Rotating before bounding: the Ising model in a tilted field on a single bond

Each site has a spin ½ with Pauli matrices X, Y, Z, and a string is a product of these. Enclose the lowest eigenvalue E₀ of
  (a) H = −2Z₁Z₂ − 4X₁ − 4X₂ − Z₁ − Z₂
  (b) H = −Z₁Z₂ − 2X₁ − 2X₂ − Z₁ − Z₂

Bounds, including intermediate ones, are rounded outwards (lower ones down, upper ones up). Percentages come from the rounded numbers as printed.

(a) A sum Σ aP of mutually anticommuting strings squares to Σ a², so it is at least −√(Σ a²). Splitting the terms into such groups,
  −4X₁ − Z₁ ≥ −√(16 + 1) = −√17
  −4X₂ − 2Z₁Z₂ ≥ −√(16 + 4) = −2√5
  −Z₂ ≥ −1
and E₀ ≥ −1 − 2√5 − √17 ≥ −9.5953.

A unitary U = exp(iθG/2) keeps the spectrum but changes this bound, so G and θ can be chosen to improve it. A string P that anticommutes with G becomes U†PU = cP + i·sPG, where c = cos θ and s = sin θ. G = Y₁ with c = 0.96, s = 0.28 sends
  −2Z₁Z₂ → −1.92Z₁Z₂ − 0.56X₁Z₂, −4X₁ → −3.84X₁ + 1.12Z₁, −Z₁ → −0.96Z₁ − 0.28X₁
and gives H′ = −1.92Z₁Z₂ − 0.56X₁Z₂ − 4.12X₁ + 0.16Z₁ − 4X₂ − Z₂.
G = Z₁Y₂ with c = 0.6, s = 0.8 sends
  −1.92Z₁Z₂ → −1.152Z₁Z₂ − 1.536X₂, −4.12X₁ → −2.472X₁ − 3.296Y₁Y₂, −4X₂ → −2.4X₂ + 3.2Z₁Z₂, −Z₂ → −0.6Z₂ − 0.8Z₁X₂
and gives H″ = 2.048Z₁Z₂ − 3.936X₂ − 0.56X₁Z₂ − 2.472X₁ − 3.296Y₁Y₂ + 0.16Z₁ − 0.6Z₂ − 0.8Z₁X₂.

Grouping again,
  −2.472X₁ − 0.8Z₁X₂ + 2.048Z₁Z₂ ≥ −3.309
  0.16Z₁ − 0.56X₁Z₂ ≥ −0.583
  −3.936X₂ − 0.6Z₂ − 3.296Y₁Y₂ ≥ −5.169
so E₀ ≥ −9.061.

For an upper bound, use the original H and take the state (unnormalized, with Z = 1 on ↑):
  5|↑↑⟩ + 3|↑↓⟩ + 3|↓↑⟩ + 3|↓↓⟩ on sites 1 and 2, with ⟨X₁⟩ = ⟨X₂⟩ = 12/13, ⟨Z₁⟩ = ⟨Z₂⟩ = ⟨Z₁Z₂⟩ = 4/13
This gives ⟨H⟩ = −2·(4/13) − 4·(12/13) − 4·(12/13) − 4/13 − 4/13 = −112/13 ≤ −8.6153.

Hence −9.061 ≤ E₀ ≤ −8.6153, a gap of 5.2% of the trial energy's depth below the spectrum's mean (at 0). Numerically (uncertified) E₀ ≈ −8.6264, so the lower bound has 98% of the slack.

(b) Grouping the terms,
  −2X₁ − Z₁ ≥ −√(4 + 1) = −√5
  −2X₂ − Z₂ ≥ −√(4 + 1) = −√5
  −Z₁Z₂ ≥ −1
and E₀ ≥ −1 − 2√5 ≥ −5.4722.

G = Y₁Z₂ with c = 0.96, s = 0.28 sends
  −Z₁Z₂ → −0.96Z₁Z₂ − 0.28X₁, −2X₁ → −1.92X₁ + 0.56Z₁Z₂, −2X₂ → −1.92X₂ − 0.56Y₁Y₂, −Z₁ → −0.96Z₁ − 0.28X₁Z₂
and gives H′ = −0.4Z₁Z₂ − 2.2X₁ − 1.92X₂ − 0.56Y₁Y₂ − 0.96Z₁ − 0.28X₁Z₂ − Z₂.

Grouping again,
  −2.2X₁ − 0.96Z₁ − 0.56Y₁Y₂ ≥ −2.465
  −1.92X₂ − Z₂ ≥ −2.165
  −0.28X₁Z₂ − 0.4Z₁Z₂ ≥ −0.489
so E₀ ≥ −5.119.

For an upper bound, use the original H and take the state:
  7|↑↑⟩ + 3|↑↓⟩ + 3|↓↑⟩ + 2|↓↓⟩ on sites 1 and 2, with ⟨X₁⟩ = ⟨X₂⟩ = 54/71, ⟨Z₁⟩ = ⟨Z₂⟩ = 45/71, ⟨Z₁Z₂⟩ = 35/71
This gives ⟨H⟩ = −35/71 − 2·(54/71) − 2·(54/71) − 45/71 − 45/71 = −341/71 ≤ −4.8028.

Hence −5.119 ≤ E₀ ≤ −4.8028, a gap of 6.6% of the trial energy's depth below the spectrum's mean (at 0). Numerically E₀ ≈ −4.8064, so the lower bound has 99% of the slack.